Temple and Lehmann bounds for a power plus a logarithm in the d wave

In the continuum in three dimensions, H = −∇² + V(r) (ħ = 1, mass ½), with V(r) = r² − 4 ln r. Bound the lowest level E with ℓ = 2, using N-term polynomials in r times r³ e^(−1.75r) or in r² times r³ e^(−0.4r²) as reduced radial functions. Errors are relative to the kinetic energy.

Bounds are rounded outwards (lower ones down, upper ones up), and Temple's parameter ρ is rounded down. Errors and the gap come from the printed numbers.

Temple's bound, E ≥ ⟨H⟩ − σ²/(ρ − ⟨H⟩) with σ² = ⟨H²⟩ − ⟨H⟩², follows from (H − E)(H − ρ) ≥ 0. It needs a ρ above ⟨H⟩ and no higher than the rest of this sector's spectrum. Interval arithmetic shows V ≥ −1.744 + 0.692224r². That harmonic potential, a constant plus b²r² with b = 0.832, adds b(4n + 7) to that constant for n nodes. It therefore has its second level at −1.744 + 0.832·11 ≈ 7.408, so take ρ = 7.408. For reference, node counting gives 4.4873679 < E < 4.4873680, with a kinetic energy near 2.65. The tables give the N-term Ritz upper bound, that state's variance and Temple bound, and Lehmann's lower bound. Brackets give errors from the middle of the node count's interval.

For u = r³ e^(−1.75r), Hu/u = 10.5/r − 3.0625 + r² − 4 ln r. ⟨1/r⟩ = 7/12 ≈ 0.583333, ⟨r²⟩ = 32/7 ≈ 4.57143 and ⟨ln r⟩ ≈ 0.620021, so ⟨H⟩ ≈ 5.15384. The square is 110.25/r² − 64.3125/r + 9.37890625 + 21r − 6.125r² + r⁴ + 16 ln²(r) − 84 ln(r)/r + 24.5 ln r − 8r² ln r, so ⟨H²⟩ ≈ 45.0188 − 37.5156 + 9.3789 + 42.0000 − 28.0000 + 33.5860 + 8.6075 − 22.2144 + 15.1905 − 32.4710 ≈ 33.5807 and σ² ≈ 7.0186. Temple subtracts 7.0186/2.2542 ≈ 3.1136.
With u normalized and ru added, the matrices of 1, H and H² are S ≈ [[1, 2], [2, 4.57143]], H ≈ [[5.15384, 10.0271], [10.0271, 25.3505]] and G ≈ [[33.5807, 59.9303], [59.9303, 180.592]]. From the unrounded entries, Ritz's equation is λ² − 15.4046λ + 52.6931 ≈ 0. Lehmann's bound, the best Temple bound in the span, is the root below ρ of det(G − ρH − λ(H − ρS)), here λ² − 21.9344λ + 46.1958 ≈ 0.
N | Ritz | its σ² | its Temple bound | Lehmann
1 | 5.1539 (25%) | 7.019 | 2.04 (92%) | 2.04 (92%)
2 | 5.13 (24%) | 6.43 | 2.30 (83%) | 2.36 (80%)
3 | 4.622 (5.1%) | 2.13 | 3.85 (24%) | 4.10 (15%)
4 | 4.571 (3.2%) | 1.74 | 3.95 (20%) | 4.21 (10%)
6 | 4.500 (0.48%) | 0.411 | 4.35 (5.2%) | 4.428 (2.2%)
8 | 4.4936 (0.24%) | 0.247 | 4.408 (3.0%) | 4.451 (1.4%)
At N = 8 (0.2 s), the Ritz state's innermost 1% of probability carries 33% of σ², and its outermost 1% carries 54%.

For u = r³ e^(−0.4r²), Hu/u = 5.6 + 0.36r² − 4 ln r. ⟨r²⟩ = 35/8 = 4.375 and ⟨ln r⟩ ≈ 0.663150, so ⟨H⟩ ≈ 4.52240. The square is 31.36 + 4.032r² + 0.1296r⁴ + 16 ln²(r) − 44.8 ln r − 2.88r² ln r, so ⟨H²⟩ ≈ 31.360000 + 17.640000 + 3.189375 + 8.357720 − 29.709124 − 10.155691 ≈ 20.68228 and σ² ≈ 0.23018. Temple subtracts 0.23018/2.8856 ≈ 0.07977.
Adding r²u gives S ≈ [[1, 4.375], [4.375, 24.6094]], H ≈ [[4.5224, 19.2542], [19.2542, 125.942]] and G ≈ [[20.6823, 83.5018], [83.5018, 691.496]]. From the unrounded entries, Ritz's equation is λ² − 12.5734λ + 36.3581 ≈ 0. Lehmann's is λ² − 13.0892λ + 38.4590 ≈ 0.
N | Ritz | its σ² | its Temple bound | Lehmann
1 | 4.5224 (1.3%) | 0.230 | 4.442 (1.7%) | 4.442 (1.7%)
2 | 4.508 (0.78%) | 0.163 | 4.451 (1.4%) | 4.453 (1.3%)
3 | 4.49021 (0.11%) | 0.0334 | 4.4787 (0.33%) | 4.4802 (0.27%)
4 | 4.48783 (0.017%) | 0.00759 | 4.4852 (0.082%) | 4.4853 (0.078%)
6 | 4.487427 (0.0022%) | 0.00155 | 4.48689 (0.018%) | 4.48690 (0.018%)
8 | 4.487386 (0.00068%) | 0.000612 | 4.48717 (0.0075%) | 4.48717 (0.0075%)
At N = 8 (0.8 s), the Ritz state's innermost 1% of probability carries 60% of σ², and its outermost 1% carries 12%. The node count's ρ = 8.02 would take Lehmann's bound to 4.487309 (0.0022%).

With ρ = 7.408, the tables give at best 4.48717 ≤ E ≤ 4.487386, a gap of 0.0082%.